A two-dimensional donor with Rashba coupling, in a Zeeman field

In effective atomic units, H = ½p² + 1.5(σ_xp_y − σ_yp_x) − ½σ_z − 1/r, with Pauli matrices σ. Enclose E, the lowest level with J_z = L_z + σ_z/2 = 1/2, in the 2D continuum.

Bounds, including intermediate ones, are rounded outwards (lower ones down, upper ones up), and each ε up to which W ≥ 0 is proved is rounded down. Gaps and percentages come from the printed numbers.

Without the attraction, H₀ has the lowest band ½p² − √((1.5p_y)² + (1.5p_x)² + 0.5²). At its minimum the spin makes an angle with the field whose cosine is 2/9, and the energy is E₀ = −1.5²/2 − 0.5²/4.5 = −85/72.

Absorbing the coupling into a matrix gauge field costs at most (2.25 + 2.25)/2, so the diamagnetic inequality gives E ≥ −2 − 2.25 − 0.5 = −4.75. Giving 0.285p² to the attraction puts its lowest level in this sector, n = 1/2, at −2/0.57. Then the band of H₀ − 0.285p² starts at −1.5²/0.86 − 0.43·0.5²/4.5 ≥ −2.641. Together, E ≥ −6.150. From above, the trial function e^(−λr) with n, m, spin = 1/2, 0, ↑ has ⟨H⟩ = 0.5λ² − 2λ − 0.5, and λ = 2 gives E ≤ −2.5.

To prove E ≥ ε, show that H − ε has no negative eigenvalue. For a share t of the kinetic energy, write H − ε = [t(p² + λ²)/2 − 1/r] + W. The bracket is diagonal in the Sturmians, which are Coulomb functions with the common exponent λ and ⟨1/r⟩ = 1. Its entries are tλn − 1, with n = radial nodes + |m| + ½, so only the first few are negative. If W ≥ 0, then W ≥ WP(PWP)⁻¹PW for any projector P (Aronszajn), and with P on a few Sturmians that leaves a finite matrix. For one function φ, with w = ⟨s, Wφ⟩ on each Sturmian s, the determinant changes sign, so that one negative eigenvalue is lifted, if ⟨φ, Wφ⟩ + Σw²/(tλn − 1) < 0. Sturmians left out of a table have w = 0.

Take t = 0.48, λ = 3 and ε = −4.42. Then the band of H₀ − 0.24p² starts at −1.5²/1.04 − 0.52·0.5²/4.5 ≥ −2.19236. That is at least ε + tλ²/2 = −2.26, so W ≥ 0. For the single Sturmian φ with n, m, spin = 1/2, 0, ↑,
  Wφ = [0.78/r − 0.08 + 1.5(σ_xp_y − σ_yp_x) − ½σ_z]φ.
The table has each operator's element between s and φ at λ = 1. By scaling, w is their sum with the weights −0.08/3 ≈ −0.0266667, 1.5 and −0.5/3 ≈ −0.166667, plus 0.78 for s = φ.
s (n, m, spin) | overlap | σ_xp_y − σ_yp_x | σ_z | w | tλn − 1 | w²/(tλn − 1)
1/2, 0, ↑ | 1/2 | 0 | 1/2 | 0.68333 | −0.28 | −1.6676
3/2, 0, ↑ | −1/2 | 0 | −1/2 | 0.096667 | 1.16 | 0.0080556
3/2, 1, ↓ | 0 | √2/2 | 0 | 1.0607 | 1.16 | 0.96990
The last column and ⟨φ, Wφ⟩ = 0.68333 add up to −0.0063 < 0. That lifts the bracket's only negative entry, so E ≥ −4.42.

A mixture φ = Σ c·s does better, at t = 0.44, λ = 3 and ε = −4.1. Then the band of H₀ − 0.22p² starts at −1.5²/1.12 − 0.56·0.5²/4.5 ≥ −2.04004. That covers ε + tλ²/2 = −2.12. With ⟨X⟩ for ⟨s, Xφ⟩ at λ = 3,
  w = ⟨s, Wφ⟩ = 1.68·n·c − 0.4⟨1⟩ + 1.5⟨σ_xp_y − σ_yp_x⟩ − 0.5⟨σ_z⟩.
s (n, m, spin) | c | ⟨1⟩ | ⟨σ_xp_y − σ_yp_x⟩ | ⟨σ_z⟩ | w | tλn − 1 | w²/(tλn − 1)
1/2, 0, ↑ | 20 | 3.5000 | −4.2426 | 3.5000 | 7.2861 | −0.34 | −156.14
3/2, 0, ↑ | −1 | −3.5000 | 0 | −3.5000 | 0.63000 | 0.98 | 0.405
3/2, 1, ↓ | −6 | −3.00000 | 14.8492 | 3.00000 | 6.8538 | 0.98 | 47.933
5/2, 0, ↑ | −1 | −0.50000 | 4.2426 | −0.50000 | 2.6139 | 2.3 | 2.9706
5/2, 1, ↓ | 0 | 1.73205 | −1.22474 | −1.73205 | −1.6639 | 2.3 | 1.2037
7/2, 0, ↑ | 0 | 0.50000 | 0 | 0.50000 | −0.45000 | 3.62 | 0.0559
7/2, 1, ↓ | 0 | 0 | −1.73205 | 0 | −2.5981 | 3.62 | 1.8647
Here Σ cw = 101.4 and the last column sums to −101.7. Their total is negative, so E ≥ −4.1.

Now P takes all Sturmians with n ≤ N. The upper bound is Rayleigh–Ritz's in the same shells, with its own λ, and both are checked in interval arithmetic.
N | functions | λ | t | lower | upper | gap/binding | seconds, given λ
1/2 | 1 | 3 | 0.48 | −4.42 | −2.5 | 0.66 | 0.008
3/2 | 3 | 2.8 | 0.48 | −4.116 | −3.990 | 0.043 | 0.009
5/2 | 5 | 2.9 | 0.464 | −4.0840 | −4.068 | 0.0055 | 0.01
9/2 | 9 | 2.9 | 0.463 | −4.080090 | −4.07993 | 5.5e-5 | 0.01
13/2 | 13 | 2.9 | 0.46 | −4.0800537 | −4.0800523 | 4.8e-7 | 0.009
The binding energy obeys 2.8994967 ≤ E₀ − E ≤ 2.8994982, and relative gaps use its lower end. The earlier lower bounds fall short of the best upper one by 23% (diamagnetic inequality), 71% (shared kinetic energy), 12% (one-function projection) and 0.69% (mixture).

Perturbation theory from −2 adds −0.5 at first order, and −2.25 (|m| = 1) at second order. Its total, −4.750, is below the best lower bound by 23% of the binding energy.

At N = 9/2 and λ = 2.9, a small t leaves more Sturmians with tλn < 1, and a large t makes W ≥ 0 fail sooner:
t | 1/(tλ) | W ≥ 0 is proved up to ε = | lower
0.05 | 6.90 | −1.448 | none found
0.1 | 3.45 | −1.721 | −4.0823
0.3 | 1.15 | −2.908 | −4.08026
0.463 | 0.745 | −4.072 | −4.080090
0.73 | 0.472 | −7.252 | −7.26

The best Ritz function's moments (uncertified), with the first trial's in brackets, are ⟨1/r⟩ ≈ 4.58 (4.00), ⟨r⟩ ≈ 0.414 (0.500), ⟨σ_xp_y − σ_yp_x⟩ ≈ −2.02 (0) and ⟨σ_z⟩ ≈ 0.551 (1.00). The weights of abs(m) = 0 and 1 are 0.7757 and 0.2243.

Other levels, bounded the same way:
sector | level | lower | upper | level − E ≥ | ≤
J_z = −1/2 | 1 | −3.6413 | −3.6412 | 0.4387 | 0.4389
J_z = 3/2 | 1 | −1.9785 | −1.9784 | 2.1015 | 2.1017
J_z = −3/2 | 1 | −1.8998 | −1.8997 | 2.1802 | 2.1804

Varying the Zeeman field:
Zeeman field | E₀ | binding at least | at most
0 | −1.125 | 2.7053 | 2.7056
0.25 | −41/36 | 2.8094 | 2.8097
0.5 | −85/72 | 2.8994 | 2.8995
1 | −97/72 | 3.0309 | 3.0310
2 | −145/72 | 3.0674 | 3.0675